Driven two-mode Jaynes–Cummings model with a Stark term and a Kerr term: bounds on ⟨a†²a²⟩

A doublet (σz = ±1, σ₊ = σ₋† = |↑⟩⟨↓|) couples to untruncated oscillators a and b. In units of a's quantum,
H = a†a + 1.5b†b + 0.25σz + 0.25σz a†a + 0.5a†²a² + 0.6(abσ₊ + a†b†σ₋) + 0.25(σ₊ + σ₋).
Enclose ⟨a†²a²⟩ in the lowest of the states that H connects to |0,0,↓⟩ (no quanta in a, none in b).

Bounds are rounded outwards (lower ones down, upper ones up), and pivots are rounded down. Widths come from the printed numbers.

abσ₊ annihilates |0,0,↓⟩, and σ₊ and a†b†σ₋ alternately generate |0,0,↓⟩, |0,0,↑⟩, |1,1,↓⟩, |1,1,↑⟩, |2,2,↓⟩, …. In this chain d(n) = ⟨n|H|n⟩ and β(n) = ⟨n−1|H|n⟩², counting sites from 0.
|j,j,↓⟩: d(2j) = j + 1.5j − 0.25 − 0.25j + 0.5j(j−1) = 0.5j² + 1.75j − 0.25, β(2j) = 0.36j².
|j,j,↑⟩: d(2j+1) = j + 1.5j + 0.25 + 0.25j + 0.5j(j−1) = 0.5j² + 2.25j + 0.25, β(2j+1) = 0.0625.
Thus d = −0.25, 0.25, 2, 3, 5.25, 6.75, 9.5, 11.5, … and β = 0, 0.0625, 0.36, 0.0625, 1.44, 0.0625, 3.24, 0.0625, ….

The lowest state is a trial state for H + εa†²a², whose lowest level therefore obeys E(ε) ≤ E(0) + ε⟨a†²a²⟩. So E(0) is needed from above, and E(±ε) from below. The state ψ = (100, −52, 13, −1) has Σψ² = 12874 and Σdψ² = −2500 + 676 + 338 + 3 = −1483, and the links subtract 2(5200√0.0625 + 676√0.36 + 13√0.0625) ≥ 3417.7, so ⟨H⟩ ≤ (−1483 − 3417.7)/12874 ≤ −0.3806. Its own value of a†²a², (0)/12874 ≈ 0, is no bound.

For ε = 0.05, d(2j) = 0.55j² + 1.7j − 0.25 and d(2j+1) = 0.55j² + 2.2j + 0.25. For any weight q > 0, a link can lower the energy by at most qψ(n)² + (β/q)ψ(n−1)², by a completed square. So H ≥ diag R, with R(n) = d(n) − q(n) − β(n+1)/q(n+1) and q(0) = 0. The weights q(2j) = 2j and q(2j+1) = 2 give
R(2j) = 0.55j² + 1.7j − 0.25 − 2j − 0.03125 = 0.55j² − 0.3j − 0.28125,
R(2j+1) = 0.55j² + 2.2j + 0.25 − 2 − 0.18(j+1) = 0.55j² + 2.02j − 1.93.
Beyond site 3, R(n) ≥ R(4) = 1.31875 ≥ x = −0.3808, so there the pivots of H − x, eliminated inwards by p(n) = d(n) − x − β(n+1)/p(n+1), are at least q(n). From q(4) = 4, rounding down:
p(3): 3.3808 − 1.44/4 → 3.0208
p(2): 2.3808 − 0.0625/3.0208 → 2.3601
p(1): 0.6308 − 0.36/2.3601 → 0.4782
p(0): 0.1308 − 0.0625/0.4782 → 0.0001
All are positive, so E(0.05) ≥ −0.3808.

For ε = −0.05, d(2j) = 0.45j² + 1.8j − 0.25 and d(2j+1) = 0.45j² + 2.3j + 0.25. The same q gives R(2j) = 0.45j² − 0.2j − 0.28125 and R(2j+1) = 0.45j² + 2.12j − 1.93. Beyond site 3, R(n) ≥ R(4) = 1.11875 ≥ x = −0.3808, and from q(4) = 4:
p(3): 3.3808 − 1.44/4 → 3.0208
p(2): 2.3808 − 0.0625/3.0208 → 2.3601
p(1): 0.6308 − 0.36/2.3601 → 0.4782
p(0): 0.1308 − 0.0625/0.4782 → 0.0001
So E(−0.05) ≥ −0.3808.

Hence ⟨a†²a²⟩ ≥ (−0.3808 + 0.3806)/0.05 = −0.004 (which is trivial) and ⟨a†²a²⟩ ≤ (−0.3806 + 0.3808)/0.05 = 0.004. With more digits in the energies, and ⟨a†²a²⟩ ≈ 7.99e-6 as the scale:
last site kept | ε | lower | upper | width/⟨a†²a²⟩
1 | ±0.1 | −0.34 | 0.34 | 85106
1 | ±0.01 | −3.33 | 3.33 | 833542
1 | ±0.001 | −33.3 | 33.3 | 8335419
3 | ±0.1 | −0.00031 | 0.00031 | 78
3 | ±0.01 | −0.0031 | 0.0031 | 776
3 | ±0.001 | −0.031 | 0.031 | 7760
6 | ±0.1 | 0.00000769 | 0.00000832 | 0.079
6 | ±0.01 | 0.000007950 | 0.000008040 | 0.011
6 | ±0.001 | 0.00000780 | 0.00000810 | 0.038

The curvature −E″(0) ≈ 6.2e-6 adds about 6.2e-6|ε| to the width at small ε, while errors in the energies are divided by |ε|. From the row with last site 6 and ε = ±0.01, 0.000007950 ≤ ⟨a†²a²⟩ ≤ 0.000008040.